Moment hierarchy for the spin-1/2 XXZ model on the octahedral lattice, Δ = 2

Spins 1/2 with Pauli matrices X, Y, Z sit on the infinite octahedral lattice (corner-sharing octahedra, as the anions of a cubic perovskite). Its 3D cell has three sites (A1 to A3), and A2(−1,0,0) is A2 shifted by (−1,0,0) cells. Each cell's twelve bonds are equivalent, with J = 1: A1–A2, A1–A2(−1,0,0), A1–A2(0,0,1), A1–A2(−1,0,1), A1–A3, A1–A3(−1,0,0), A1–A3(0,1,0), A1–A3(−1,1,0), A2–A3, A2–A3(0,1,0), A2–A3(0,0,−1), A2–A3(0,1,−1).
H = Σ J (XᵢXⱼ + YᵢYⱼ + Δ ZᵢZⱼ) counts each bond once, with Δ = 2. Bound the ground-state energy per site, e.

Bounds and proved ranges are rounded outwards (lower ends down, upper ends up). Gaps and percentages come from the printed numbers.

Let t be the mean of ⟨XX + YY⟩ over the bonds and z that of ⟨ZZ⟩ over the bonds. Then e = 4t + 8z. Averaged over spin rotations about z, a bond has ⟨XX⟩ = ⟨YY⟩ = t/2. Squares give a first bound. Products are symmetrized, so that anticommuting strings cancel, and a string outside H is bounded by ±1.
Call A1 site 0 and A2, A3, A2(−1,0,0), A2(0,0,1), A3(−1,0,0), A3(0,1,0), A2(−1,0,1), A3(−1,1,0) sites 1 to 8, with T₁ = X₀X₁+X₀X₂+X₀X₃+X₀X₄+X₀X₅+X₀X₆+X₀X₇+X₀X₈+Y₀Y₁+Y₀Y₂+Y₀Y₃+Y₀Y₄+Y₀Y₅+Y₀Y₆+Y₀Y₇+Y₀Y₈ and T₂ = Z₀Z₁+Z₀Z₂+Z₀Z₃+Z₀Z₄+Z₀Z₅+Z₀Z₆+Z₀Z₇+Z₀Z₈. For V = 8.7 + 0.57 T₁ + T₂,
  0 ≤ V² = 75.69 + 9.918 T₁ + 17.4 T₂ + 0.3249 T₁² + 1.14 T₁T₂ + T₂².
On average T₁ = 8t, T₂ = 8z, T₁² ≤ 96 + 16t − 16z, T₁T₂ = −8t and T₂² ≤ 48 + 16z, so 75.4224 t + 150.0016 z ≥ −154.8804.
Multiplying by 0.05303 gives e ≥ −8.21331 + R, with the remainder R = 0.00036 t + 0.04542 z (rounded away from zero). Since t ≥ −2 and z ≥ −1, R ≥ −0.04614. So e ≥ −8.2595.

Any state bounds e from above. These repeat a unit along the given cell vectors, perhaps with commuting or disjoint gates on top, so that interval arithmetic can evaluate them on the infinite lattice.
optimized unit | repeated by | e ≤
three unentangled spins | (1,0,0) (0,1,0) (0,0,1) | −3.1111
three spins with 12 commuting gates exp(−iθSᶻSᶻ), one a bond, in local axes | (1,0,0) (0,1,0) (0,0,1) | −3.5871
one 12-site cluster | (1,1,−2) (1,0,1) (0,1,1) | −3.4303
one 12-site cluster joined by three 4-site gates | (1,1,−2) (1,0,1) (0,1,1) | −3.5801

The matrix ⟨P†Q⟩ over any list of operators is positive semidefinite in every state. A ground state averaged over symmetries keeps its energy, so entries can be equated under translations and 48 point operations, and many vanish or coincide by spin symmetries and time reversal. Optimizing over the remaining entries, or moments, is a semidefinite program, whose dual certificate is verified in interval arithmetic. The list is centred on A1, with 1 included, and reach is the sum of an operator's sites' distances from the centre, in bonds. For example, with A1, A2, A3, A2(−1,0,0) as sites 0 to 3, the matrix's real part includes
P \ Q | X₀ | X₁ | X₂ | iZ₀Y₂ | iZ₀Y₃
X₀ | 1 | (1/2)t | (1/2)t | (1/2)t | (1/2)t
X₁ | (1/2)t | 1 | (1/2)t | 0 | 0
X₂ | (1/2)t | (1/2)t | 1 | −z | 0
iZ₀Y₂ | (1/2)t | 0 | −z | 1 | ⟨Y₂Y₃⟩
iZ₀Y₃ | (1/2)t | 0 | 0 | ⟨Y₂Y₃⟩ | 1

rung | operators added (how many) | moments | e ≥ | relative gap to −3.5871 | uncertified t, z | seconds
1 | X, Y, Z to reach 1 (27); H's own bond strings to reach 1 (24) | 10 | −5.2848 | 47% | −0.51, −0.41 | <0.1
2 | X, Y, Z to reach 3 (321); H's own bond strings to reach 2 (48) | 134 | −5.1357 | 43% | −0.62, −0.33 | 0.1
3 | other Pauli strings on bonds to reach 2 (96) | 164 | −4.4872 | 25% | −0.46, −0.33 | 0.3
4 | products of spins two steps apart to reach 2 (450) | 717 | −4.3537 | 21% | −0.43, −0.33 | 2
5 | three-spin products to reach 2 (756) | 1956 | −4.2780 | 19% | −0.44, −0.32 | 12
Three-spin products live on connected triples.

Starting from rung 4's −4.3537, each group of operators is either dropped or extended by one shell, and the extensions' gains were used to choose rung 5:
operators | e ≥ if dropped | next reach (how many) | moments | e ≥ if extended
X, Y, Z | −4.4743 | 4 (699) | 819 | −4.3189
H's own bond strings | −4.5661 | 3 (168) | 1186 | −4.3459
other Pauli strings on bonds | −4.4192 | 3 (336) | 1269 | −4.3172
products of spins two steps apart | −4.4872 | 3 (1170) | 2964 | −4.3489
three-spin products | absent | 2 (756) | 1956 | −4.2780
Dropping H's own bond strings costs most, 0.2124 or 28% of that rung's gap. Of the extensions that were run, that of three-spin products gains most, 0.0757 or 9.9% of that rung's gap.

Rung 5 raises the −8.2595 worked out above to −4.2780, with a separate certificate that isn't printed. So −4.2780 ≤ e ≤ −3.5871, which is 0.4760 to 1.1669 below the unentangled state's −3.1111. Diagonalizing 12 sites with periods (1,1,1) (1,1,−1) (1,−1,1) gives an uncertified −4.0855. Minimizing and maximizing a mean under rung 4 and e ≤ −3.5871 bounds it too.
symmetry-averaged mean | rung 5, uncertified | best trial state | proved range
t | −0.437 | −0.329 | −0.585 to −0.230
z | −0.316 | −0.284 | −0.334 to −0.158
XX on A1–A1(1,0,0) (2 steps) | 0.215 | not run | −0.162 to 0.475
XX on A1–A1(0,1,0) (2 steps) | 0.087 | not run | −0.229 to 0.408
XX on A1–A1(0,1,1) (3 steps) | −0.078 | not run | −0.560 to 0.529
XX on A1–A2(1,0,0) (3 steps) | −0.122 | not run | −0.269 to 0.199
XX on A1–A1(2,0,0) (4 steps) | 0.240 | not run | not run

At other values of Δ, rung 4 and a state with commuting gates, its repeating unit and angles chosen afresh for each row, give these bounds, beside the rung's uncertified means:
Δ | e ≥ | e ≤ | relative gap | t | z | XX on A1–A1(1,0,0)
0.5 | −2.6733 | −2.2695 | 18% | −0.58 | −0.17 | 0.42
1 | −3.0635 | −2.5137 | 22% | −0.51 | −0.26 | 0.29
1.5 | −3.6919 | −3.0329 | 22% | −0.43 | −0.33 | 0.19
2.5 | −5.0166 | −4.1655 | 20% | −0.42 | −0.33 | 0.19
3 | −5.6803 | −4.7613 | 19% | −0.42 | −0.33 | 0.19
4 | −7.0094 | −5.9883 | 17% | −0.42 | −0.33 | 0.19